Gap of a frustration-free condensate with 4 modes

N bosons with annihilators a, b, c, d have the Hamiltonian H/N, where H = B₁†B₁ + 2B₂†B₂ + B₃†B₃ + 2B₄†B₄ + B₅†B₅ + 2B₆†B₆ + B₇†B₇ and
B₁ = a² − ad
B₂ = ab − bc
B₃ = ab − cd
B₄ = ac − bc
B₅ = ac − d²
B₆ = b² − bc
B₇ = bd − c²
Bound the least nonzero level Δ as N → ∞.

All bounds are rounded outwards (lower ones down, upper ones up). The percentage width comes from the printed bounds.

H is a sum of positive terms hᵢⱼ, one for each pair of particles. On monomials in the creation operators it acts by differentiation, and is an integer matrix. Two particles: H = [[2,−1], [−2,1]] on a²,ad; H = [[3,0,0,−2,−1,0], [0,3,0,−2,0,−2], [0,0,4,−2,0,0], [−2,−2,−4,6,0,0], [−1,0,0,0,1,0], [0,−1,0,0,0,2]] on ab,ac,b²,bc,cd,d²; H = [[1,−2], [−1,2]] on bd,c². So a pair term has norm at most 8.988.

Upper bounds. A condensate φ on which every B vanishes has zero energy. Move one boson to an eigenvector of the weighted sum of ∇B∇Bᵀ/|φ|². That state is an eigenstate of H/N up to an error of order 1/√N, so each nonzero eigenvalue x is at least Δ. For example, by amplitudes a:b:c:d,
1:1:1:1 has [[7,−1,−2,−4], [−1,6,−5,0], [−2,−5,10,−3], [−4,0,−3,7]]/4, x(16x³ − 120x² + 278x − 191) = 0, so Δ ≤ 1.2454.

Lower bounds. H² sums products of pair terms that coincide (≥ 0), share one particle (T) or are disjoint (R ≥ 0). If T + tR ≥ κH for n particles and some fixed t, averaging over the n-subsets of N particles gives T + tR(n − 3)/(N − 3) ≥ κH(N − 2)/(n − 2). For large N the left side is at most H², so Δ ≥ κ/(n − 2).

Lower bounds on Δ as n grows. Knabe's version uses only the n-particle gap ε and the pair term's norm, and the other columns are κ/(n − 2):
n | largest matrix | gap ε of H ≥ | Knabe (ε − 8.988)/(n − 2) | t = 0 | t = 1 | t = 100 | seconds
3 | 20 | 0.5273 | none | fails (≈ −1.9) | fails (≈ −1.9) | fails (≈ −1.9) | 0.02
4 | 35 | 1.192 | none | fails (≈ −0.98) | fails (≈ −0.64) | 0.600 | 0.03
5 | 56 | 2.02 | none | fails (≈ −0.57) | fails (≈ −0.17) | 1.219 | 0.03
7 | 120 | 4.186 | none | fails (≈ −0.22) | 0.298 | 1.2357 | 0.07
10 | 286 | 8.533 | none | fails (≈ −0.0061) | 0.684 | 1.2403 | 0.3

So 1.2403 ≤ Δ ≤ 1.2454, a width of 0.41% of the upper bound. A worst state (uncertified) at n = 10, t = 100 has mean composition 25:27:23:25%, against 25:25:25:25% for the best condensate above.